Three qubits on a chain with XY exchange, and one mode with anisotropic coupling

With Pauli matrices X, Y, Z and an untruncated oscillator a, in units of a's quantum,
H = 1.5(Z₁ + Z₂) + 3Z₃ − 0.5(X₁X₂ + Y₁Y₂ + X₂X₃ + Y₂Y₃) + a†a + [(0.5(X₁ + X₂ + X₃) − 0.25i(Y₁ + Y₂ + Y₃))a† + h.c.].
Bound the ground energy E from below, by sums of squares and by constraints on the ground state's moments.

Bounds are rounded outwards (lower ones down, upper ones up). Gaps and percentages come from the printed numbers, unless stated otherwise.

H is real and commutes with Z₁Z₂Z₃(−1)^(a†a). A Ritz state with up to 12 quanta gives E ≤ −6.1680304, which is S ≈ 0.168 below the uncoupled level at −6.000. Dropping the square A†A with A = 0.5(X₁ + X₂ + X₃) − 0.25i(Y₁ + Y₂ + Y₃) + a leaves −0.9375 + 1.25(Z₁ + Z₂) + 2.75Z₃ − X₁X₂ − X₂X₃ − 0.625(Y₁Y₂ + Y₂Y₃) − 0.5X₁X₃ − 0.125Y₁Y₃, so E ≥ −6.2858, a gap of 0.70 S.

Any other squares A†A may be dropped too, if what remains acts on the qubits alone. Letting A combine a, a† and qubit operators of the same symmetry gives −6.1788, closing 91% of that gap. Further terms in A, the best pair first, with the runners-up in brackets:
X₁X₂a and X₁X₂a†: −6.1715, 97% closed (in their place, the pair with X₁X₂Z₃a would reach about −6.1717 and that with Z₁Z₂a −6.1727).
Z₁a and Z₁a†: −6.1707, 98% closed (in their place, the pair with iY₁X₂a would reach about −6.1707 and that with Z₂a −6.1710).
iX₁Y₂a and iX₁Y₂a†: −6.1693, 99% closed (in their place, the pair with Z₂a would reach about −6.1698 and that with X₁Z₂X₃a −6.1699).
X₁Z₂X₃a and X₁Z₂X₃a†: −6.16885, 99% closed (in their place, the pair with iY₂X₃a would reach about −6.16893 and that with iY₁X₃a −6.16898).
iX₁Z₂Y₃a and iX₁Z₂Y₃a†: −6.16821, 99.8% closed (in their place, the pair with iX₁Y₂Z₃a would reach about −6.16849 and that with Z₂Z₃a −6.16860).

Pruned and rounded, such a certificate is H = R + Σ Qᵢⱼvᵢ†vⱼ, with Q positive semidefinite and given by its lower triangle:
v = (X₁, iY₁, X₂, iY₂, X₃, iY₃, a, a†),
Q = [0.264; −0.175, 0.125; 0.246, −0.154, 0.256; −0.144, 0.095, −0.144, 0.086; 0.256, −0.19, 0.235, −0.154, 0.377; −0.216, 0.166, −0.192, 0.131, −0.339, 0.311; 0.47, −0.286, 0.489, −0.268, 0.417, −0.333, 0.96; 0.03, −0.036, 0.011, −0.018, 0.083, −0.083, 0, 0.04].
Expanding reproduces H's terms with oscillators, here up to adjoints:
X₁a: 0.47 + 0.03 = 0.5
iY₁a: 0.286 − 0.036 = 0.25
X₂a: 0.489 + 0.011 = 0.5
iY₂a: 0.268 − 0.018 = 0.25
X₃a: 0.417 + 0.083 = 0.5
iY₃a: 0.333 − 0.083 = 0.25
a†a: 0.96 + 0.04 = 1
What remains is R = −1.459 + 1.15Z₁ + 1.212Z₂ + 2.322Z₃ − 0.992X₁X₂ − 0.69Y₁Y₂ − 0.512X₁X₃ − 0.332Y₁Y₃ − 0.97X₂X₃ − 0.762Y₂Y₃, whose lowest eigenvalue gives E ≥ −6.195. This short version closes 77% of the first gap.

Allowing every A that is linear in the oscillator is the same as minimizing ⟨H⟩ over moments of degree 2 with all ⟨A†A⟩ ≥ 0, and gives −6.16817. An eigenstate also has ⟨[H, O]⟩ = 0, which that optimum violates. Of the most violated cases, these four gain most, with shares from unrounded bounds:
[H, X₁Z₂Z₃a] = −0.5Z₂Z₃ + 0.25(X₁X₂Z₃ + X₁Z₂X₃ − Z₁Z₂Z₃) − 0.5i(X₁Y₂Z₃ + X₁Z₂Y₃) + iY₂Z₃a − X₁Z₂Z₃a + 3iY₁Z₂Z₃a − 0.5(X₁X₂Z₃a² − X₁X₂Z₃a†a + X₁Z₂X₃a² − X₁Z₂X₃a†a − Z₁Z₂Z₃a² + Z₁Z₂Z₃a†a) − i(X₁Y₂Z₃a² + X₁Y₂Z₃a†a + X₁Z₂Y₃a² + X₁Z₂Y₃a†a) has the mean 0.0033. Imposed alone, it closes 2.2% of what is left.
[H, Z₁X₂Z₃a] = −0.5Z₁Z₃ + 0.25(X₁X₂Z₃ + Z₁X₂X₃ − Z₁Z₂Z₃) − 0.5i(Y₁X₂Z₃ + Z₁X₂Y₃) + i(Y₁Z₃a + Z₁Y₃a) − Z₁X₂Z₃a + 3iZ₁Y₂Z₃a − 0.5(X₁X₂Z₃a² − X₁X₂Z₃a†a + Z₁X₂X₃a² − Z₁X₂X₃a†a − Z₁Z₂Z₃a² + Z₁Z₂Z₃a†a) − i(Y₁X₂Z₃a² + Y₁X₂Z₃a†a + Z₁X₂Y₃a² + Z₁X₂Y₃a†a) has the mean 0.0031. Imposed alone, it closes 2.0% of what is left.
[H, X₁Z₂a] = −0.5Z₂ + 0.25(X₁X₂ − Z₁Z₂) − 0.5iX₁Y₂ − 0.5X₁Z₂X₃ + 0.25iX₁Z₂Y₃ + iY₂a − X₁Z₂a + 3iY₁Z₂a − i(X₁X₂Y₃a − X₁Y₂X₃a) − 0.5(X₁X₂a² − X₁X₂a†a − Z₁Z₂a² + Z₁Z₂a†a) − i(X₁Y₂a² + X₁Y₂a†a) has the mean −0.0022. Imposed alone, it closes 1.2% of what is left.
[H, Z₁X₂a] = −0.5Z₁ + 0.25(X₁X₂ − Z₁Z₂) − 0.5iY₁X₂ − 0.5Z₁X₂X₃ + 0.25iZ₁X₂Y₃ + iY₁a − Z₁X₂a + 3iZ₁Y₂a + iZ₁Z₂Y₃a − 0.5(X₁X₂a² − X₁X₂a†a − Z₁Z₂a² + Z₁Z₂a†a) − i(Y₁X₂a² + Y₁X₂a†a) has the mean −0.0021. Imposed alone, it closes 1.1% of what is left.
A ground state has ⟨O†[H, O]⟩ ≥ 0 as well, since O cannot lower its energy. One case limits the fourth moment:
O = a²: ⟨X₁a†²a + X₂a†²a + X₃a†²a − 0.5i(Y₁a†²a + Y₂a†²a + Y₃a†²a) + 2a†²a²⟩ ≤ 0.

In the table O runs over the products whose commutator fits the degree, and ⟨Oᵢ†[H, Oⱼ]⟩ is a positive matrix. A row keeps the bound from a subset of its constraints if that came out higher.
constraints | moments | lower bound | gap/S | time
degree 2: squares | 103 | −6.16817 | 8.3e-4 | 30 ms
and [H, O] | 103 | −6.168043 | 7.5e-5 | 40 ms
and O†[H, O] | 103 | −6.1680374 | 4.2e-5 | 0.2 s
degree 4: squares alone | 251 | −6.16817 | 8.3e-4 | 0.2 s
and O†[H, O] for O = a² | 251 | −6.168114 | 5.0e-4 | 0.2 s
and [H, O] | 251 | −6.1680335 | 1.8e-5 | 0.2 s
and O†[H, O] | 251 | −6.1680335* | 1.8e-5 | 3 s
*Proved, but the solver was too inaccurate to tell whether these constraints give more.
Squares of degree 4 alone gain nothing, as their quartic terms cannot cancel. The solver's residuals are bounded with the ground state's ‖aᵏψ‖ ≤ 2.25ᵏ, which follows from taking those powers for O. Maximizing ⟨H⟩ under the last row's constraints gives E ≤ −6.1660 with no trial state.

With ⟨H⟩ held below the Ritz bound, the sixth row encloses these moments of the equal mixture of ground states:
moment | first row's optimum (uncertified) | proved
⟨Z₁⟩ | −0.874 | [−0.8748, −0.8746]
⟨Z₂⟩ | −0.852 | [−0.8531, −0.8528]
⟨Z₃⟩ | −0.955 | [−0.9551, −0.9549]
⟨X₁X₂⟩ | 0.270 | [0.2679, 0.2682]
⟨Y₁Y₂⟩ | −0.025 | [−0.0246, −0.0244]
⟨X₂X₃⟩ | 0.163 | [0.1620, 0.1622]
⟨Y₂Y₃⟩ | −0.012 | [−0.0115, −0.0114]
⟨X₁a⟩ | −0.405 | [−0.4032, −0.4028]
⟨iY₁a⟩ | 0.116 | [0.1166, 0.1168]